3-state Potts model on the NbO net, with J₁, J₂ and J₃

The infinite NbO net consists of the integer points (x, y, z) with one or two odd coordinates, with metric R² = x² + y² + z². Each site has one of 3 colours s, and H = Σ J δ(sᵢ, sⱼ), counting each pair once, with couplings labelled by symmetry class.

class | R² | example | pairs per site
1 | 1 | (1,0,0) to (1,1,0) | 2
2 | 2 | (1,0,0) to (0,1,0) | 4
3 | 3 | (1,1,0) to (0,0,1) | 4

Bound the ground-state energy per site, E₀, for (J₁, J₂, J₃) = (−6, 1, 1), (3, 1, 1), (5, 1, 2) and (10, 3, 2).

With spatial averages P = ⟨δ(sᵢ, sⱼ)⟩, the energy per site is E = 2J₁P₁ + 4J₂P₂ + 4J₃P₃. An inequality that holds in every state of a small cluster can be averaged over all the cluster's symmetry images. That makes it a linear constraint on these moments in any configuration, periodic or not. Below, a, b, c, … are the values on a cluster's sites, in order, and brackets give the classes of their pairs. Each step adds a constraint that the last optimum violates, and minimizes E again. The steps were picked from a wider search, with the final certificate known.

For (−6, 1, 1), E = −12P₁ + 4P₂ + 4P₃. Term by term, E ≥ −12 at the moments (P₁, P₂, P₃) = (1, 0, 0).
On the right triangle a (1,0,0), b (0,1,0), c (1,1,0) [ac, bc in class 1; ab in 2], weights 1, 1, −1 give ⟨Σ N²⟩ = 3 − 4P₁ + 2P₂ ≥ 1, or L₁ = 1 − 2P₁ + P₂ ≥ 0. Here N is the total weight of the sites of one colour, and 3 integers with a given sum have the least Σ N² when as equal as possible. It was −1 at the last optimum; now linear programming gives E ≥ −8 at (1, 1, 0).
On the right triangle a (1,0,0), b (1,1,0), c (0,0,1) [ab in 1; ac in 2; bc in 3], weights −1, 1, 1 give ⟨Σ N²⟩ = 3 − 2P₁ − 2P₂ + 2P₃ ≥ 1, or L₂ = 1 − P₁ − P₂ + P₃ ≥ 0. It was −1; now E ≥ −20/3 at (2/3, 1/3, 0).
The certificate is E + 20/3 = (16/3)L₁ + (4/3)L₂ + (8/3)P₃, in which no term is negative. From above, a search of periodic cells suggests colour 1 where y ≡ 0 mod 2; otherwise colour 2 (6-site cell). Per cell 8 of 12, 8 of 24 and 0 of 24 pairs are alike, which matches the optimum, so E₀ = −20/3.
Relative to the ordering energy (a uniformly random configuration’s energy minus this one’s), −4/3 + 20/3 = 16/3, the gap went 100%, 25%, 0, and dropping one constraint reopens it to 100% (L₁) or 25% (L₂). For general couplings the multipliers are (4J₂ − 2J₁)/3 on L₁, (−2J₁ − 8J₂)/3 on L₂ and (2J₁ + 8J₂ + 12J₃)/3 on P₃. Varying J₂ alone, the proof holds for 0 ≤ J₂ ≤ 3/2. Below 0 the structure is beaten by colour 1 everywhere, with moments (1, 1, 1). Above 3/2 it is beaten by colour 1 at (0,0,1), (0,1,1); colour 2 at (0,1,0), (1,1,0); otherwise colour 3, with periods (2,0,0), (0,2,0), (0,0,2) (6-site cell), with moments (1/2, 0, 0).

For (3, 1, 1), E = 6P₁ + 4P₂ + 4P₃. With L₁ and L₂, E ≥ 0 at (0, 0, 0).
On the rectangle a (0,1,0), b (1,1,0), c (0,0,1), d (1,0,1) [ab, cd in 1; ac, bd in 2; ad, bc in 3], unit weights give ⟨Σ N²⟩ = 4 + 4P₁ + 4P₂ + 4P₃ ≥ 4+1+1, or L₃ = −1 + 2P₁ + 2P₂ + 2P₃ ≥ 0. It was −1; now E ≥ 2 at (0, 0, 1/2).
On a (1,0,0), b (0,1,0), c (1,1,0), d (0,0,1), e (1,0,1) [ac, ae, bc, de in 1; ab, ad, bd, ce in 2; be, cd in 3], unit weights give ⟨Σ N²⟩ = 5 + 8P₁ + 8P₂ + 4P₃ ≥ 4+4+1, or L₄ = −1 + 2P₁ + 2P₂ + P₃ ≥ 0. It was −1/2, but (0, 1/2, 0) still reaches 2.
On a (1,0,0), b (0,1,0), c (1,1,0), d (0,0,1), e (1,0,1), with [ab] for δ(a, b), add these lines, whose means follow the arrows:
  2([ac] + [ae] + [bc] + [de]) → 8P₁
  2[ce] + [ab] + [ad] + [bd] → 5P₂
  2([be] + [cd]) → 4P₃
Over 3⁵ states the least sum is 3, so L₅ = −3 + 8P₁ + 5P₂ + 4P₃ ≥ 0. It was −1/2; now E ≥ 7/3 at (1/6, 1/3, 0).
The certificate is E − 7/3 = (1/3)L₄ + (2/3)L₅ + P₃. Take colour 1 at (0,0,1), (1,0,1); colour 2 at (1,1,0), (0,1,1); otherwise colour 3, with periods (2,0,0), (0,2,0), (0,0,2) (6-site cell). Per cell 2 of 12, 8 of 24 and 0 of 24 pairs are alike, which matches the optimum, so E₀ = 7/3.
Relative to the ordering energy, 14/3 − 7/3 = 7/3, the gap went 100%, 14%, 14%, 0, and dropping one constraint reopens it to 14% (L₅). Dropping just L₄ costs nothing. As P₂ = 1/3 + (4/3)L₄ − (1/3)L₅, any configuration within ε of E₀ has 1/3 − (1/2)ε ≤ P₂ ≤ 1/3 + 4ε.

For (5, 1, 2), E = 10P₁ + 4P₂ + 8P₃. With L₁ to L₅, E ≥ 12/5 at (0, 3/5, 0).
On the octahedron a (1,0,0), b (0,1,0), c (1,1,0), d (0,0,1), e (1,0,1), f (0,1,1), add:
  2([ac] + [ae] + [bc] + [bf] + [de] + [df]) → 12P₁
  [ab] + [ad] + [bd] + [ce] + [cf] + [ef] → 6P₂
  2([af] + [be] + [cd]) → 6P₃
Over 3⁶ states the least sum is 4, so L₆ = −2 + 6P₁ + 3P₂ + 3P₃ ≥ 0. It was −1/5; now E ≥ 8/3 at (0, 2/3, 0).
The certificate is E − 8/3 = (4/3)L₆ + 2P₁ + 4P₃. Take colour 1 at (0,0,1); colour 2 at (1,0,0), (0,1,0); otherwise colour 3, with periods (2,0,0), (0,2,0), (0,0,2) (6-site cell). Per cell 0 of 12, 16 of 24 and 0 of 24 pairs are alike, which matches the optimum, so E₀ = 8/3.
Relative to the ordering energy, 22/3 − 8/3 = 14/3, the gap went 5.7%, 0, and dropping one constraint reopens it to 5.7% (L₆). In this structure (1,0,0) and its periodic copies can each change at no cost, and no two share a term, so the residual entropy is at least (1/6) ln 2 per site.

For (10, 3, 2), E = 20P₁ + 12P₂ + 8P₃. With L₁ to L₆, E ≥ 20/3 at (0, 1/3, 1/3).
The certificate is E − 20/3 = 4L₄ + (4/3)L₆ + 4P₁. Take colour 1 at (1,0,0), (0,1,0); colour 2 at (1,0,1), (0,1,1); otherwise colour 3, with periods (2,0,0), (0,2,0), (0,0,2) (6-site cell). Per cell 0 of 12, 8 of 24 and 8 of 24 pairs are alike, which matches the optimum, so E₀ = 20/3.
Relative to the ordering energy, 40/3 − 20/3 = 20/3, dropping one constraint reopens the gap to 10% (L₄). Dropping just L₆ costs nothing. The simpler choice of colour 1 at (0,0,1); colour 2 at (1,0,0); otherwise colour 3, with periods (1,1,1), (1,−1,1), (−1,1,1) (3-site cell) has moments (0, 0, 1), so the certificate's nonzero term is L₆ = 1, and it lies (4/3)·1 = 4/3 above the lower bound.

The searches whose results were kept took 0.6 s.